Barta's bound for the XXZ model on a 14-site fragment of the square lattice

For 14 spins 1/2, H = Σ (SᵢˣSⱼˣ + SᵢʸSⱼʸ + 2 SᵢᶻSⱼᶻ) over 19 bonds: the path 4–5–…–8, 1–2, 1–5, 2–3, 2–6, 3–7, 5–9, 6–10, 7–11, 9–10, 9–12, 10–11, 10–13, 11–14, 12–13, 13–14. Bound the lowest energy E with total Sᶻ = 1, and the step from E to the lowest energy with Sᶻ = 2.

Bounds are rounded outwards (lower ones down, upper ones up) unless marked “about”, and the stars' minima are rounded down. Errors and the step's range come from the printed bounds.

Rotating the sublattice {2,5,7,10,12,14} by π about z (Marshall) makes every exchange element −1/2, so E ≥ min Hψ/ψ for any ψ > 0 on the 3003 configurations with 6 spins down. If a counts antiparallel bonds, ψ = 1 has Hψ/ψ = 9.5 − 1.5a. As a is at most 19 and averages 19×2×6×8/(14×13) = 912/91, −19 ≤ E ≤ −5.532.

Take ψ = tᵃ with t = 1.43. Exchanging an antiparallel bond's spins adds −½t^(the change in a) to the diagonal energy. The worst configuration at each a:
a | configurations | down spins of the worst | Hψ/ψ
19 | 1 | {2,5,7,10,12,14} | −9.5 − ½(8t⁻³ + 2t⁻⁴ + 6t⁻⁵ + 3t⁻⁶) ≥ −11.785
17 | 1 | {1,3,6,9,11,13} | −7.5 − ½(2t⁻² + 8t⁻³ + 2t⁻⁴ + 4t⁻⁵ + t⁻⁶) ≥ −9.989
16 | 17 | {2,5,7,10,11,12} | −6.5 − ½(t³ + 3t⁻¹ + t⁻² + 5t⁻³ + 3t⁻⁴ + 2t⁻⁵ + t⁻⁶) ≥ −10.695
15 | 33 | {2,5,7,11,12,13} | −5.5 − ½(3t + 3t⁻¹ + 2t⁻² + 5t⁻³ + 2t⁻⁴) ≥ −10.278
14 | 74 | {2,5,7,9,12,14} | −4.5 − ½(t⁵ + t + 3t⁻¹ + 2t⁻² + 5t⁻³ + 2t⁻⁴) ≥ −10.837
13 | 193 | {2,5,6,7,12,14} | −3.5 − ½(t⁶ + 10t⁻¹ + 2t⁻²) ≥ −11.762
12 | 338 | {2,4,6,7,12,14} | −2.5 − ½(t⁴ + t² + 3t + 6t⁻¹ + t⁻²) ≥ −10.101
11 | 504 | {1,3,9,10,11,13} | −1.5 − ½(t⁶ + 2t + 2 + 6t⁻¹) ≥ −10.304
10 | 638 | {2,6,7,10,11,12} | −0.5 − ½(t⁶ + t³ + 4t + 1 + 3t⁻¹) ≥ −10.647
9 | 555 | {2,5,6,9,10,13} | 0.5 − ½(t⁶ + t⁵ + 4t + 1 + 2t⁻¹) ≥ −10.825
8 | 358 | {5,6,7,9,10,11} | 1.5 − ½(2t⁵ + 2t³ + 2t² + 2t) ≥ −10.879
7 | 193 | {2,3,4,12,13,14} | 2.5 − ½(t⁵ + t⁴ + 4t³ + t) ≥ −9.145
6 | 72 | {1,2,3,12,13,14} | 3.5 − ½(2t⁵ + 2t⁴ + 2t³) ≥ −9.586
5 | 23 | {1,4,5,8,9,12} | 4.5 − ½(t⁶ + t⁵ + 3t³) ≥ −7.152
4 | 2 | {1…6} | 5.5 − ½(t⁵ + t⁴ + 2t²) ≥ −1.626
3 | 1 | {9…14} | 6.5 − ½(t⁶ + 2t⁵) ≥ −3.756
So E ≥ −11.785. Raising t worsens the row a = 13, and lowering it a = 19. Numerically, those values of a hold 3.1% and 71% of the true state's weight.

For comparison, a star of d bonds with Sᶻ = m has its lowest level at −Δ/4 − ½√((d+1)²/4 + (Δ² − 1)m²) if |m| ≤ (d − 1)/2, where Δ = 2 is the zz coupling. Its polarized states, at Δd/4, lie higher. H is the sum of the stars of 2, 3 and 4 bonds around {2,5,7,10,12,14}, with the minima −0.5 − ½√(1.5² + 3×0.5²), −0.5 − ½√(2² + 3×1²) and −0.5 − ½√(2.5² + 3×1.5²), so E ≥ −2×1.367 − 1.823 − 3×2.303 = −11.466.

The eigenvector certifies −10.71149 ≤ E ≤ −10.71148. Barta's and Rayleigh's bounds, each optimized, with parameters counted after symmetry and errors relative to that upper end:
  tᵃ (1 parameter): −11.778 (10%) and −9.913 (7.5%)
  a factor per bond and site (19 parameters, 0.1 s): −10.937 (2.1%) and −10.528 (1.7%)
  + pairs at distance 2 (36 parameters, 0.4 s): −10.837 (1.2%) and −10.655 (0.53%)
  + all pairs (50 parameters, 0.6 s): −10.800 (0.83%) and −10.676 (0.33%)
Rayleigh's best t is about 2.213, and at its unrounded value Barta's bound is about −105.3.

With 5 spins down, such functions give [−9.192, −8.97]. So by them alone the step lies between −9.192 + 10.676 = 1.484 and −8.97 + 10.8 = 1.83. That sector's eigenvector certifies [−9.00800, −9.00799], and the two eigenvectors narrow the difference to [1.70348, 1.7035].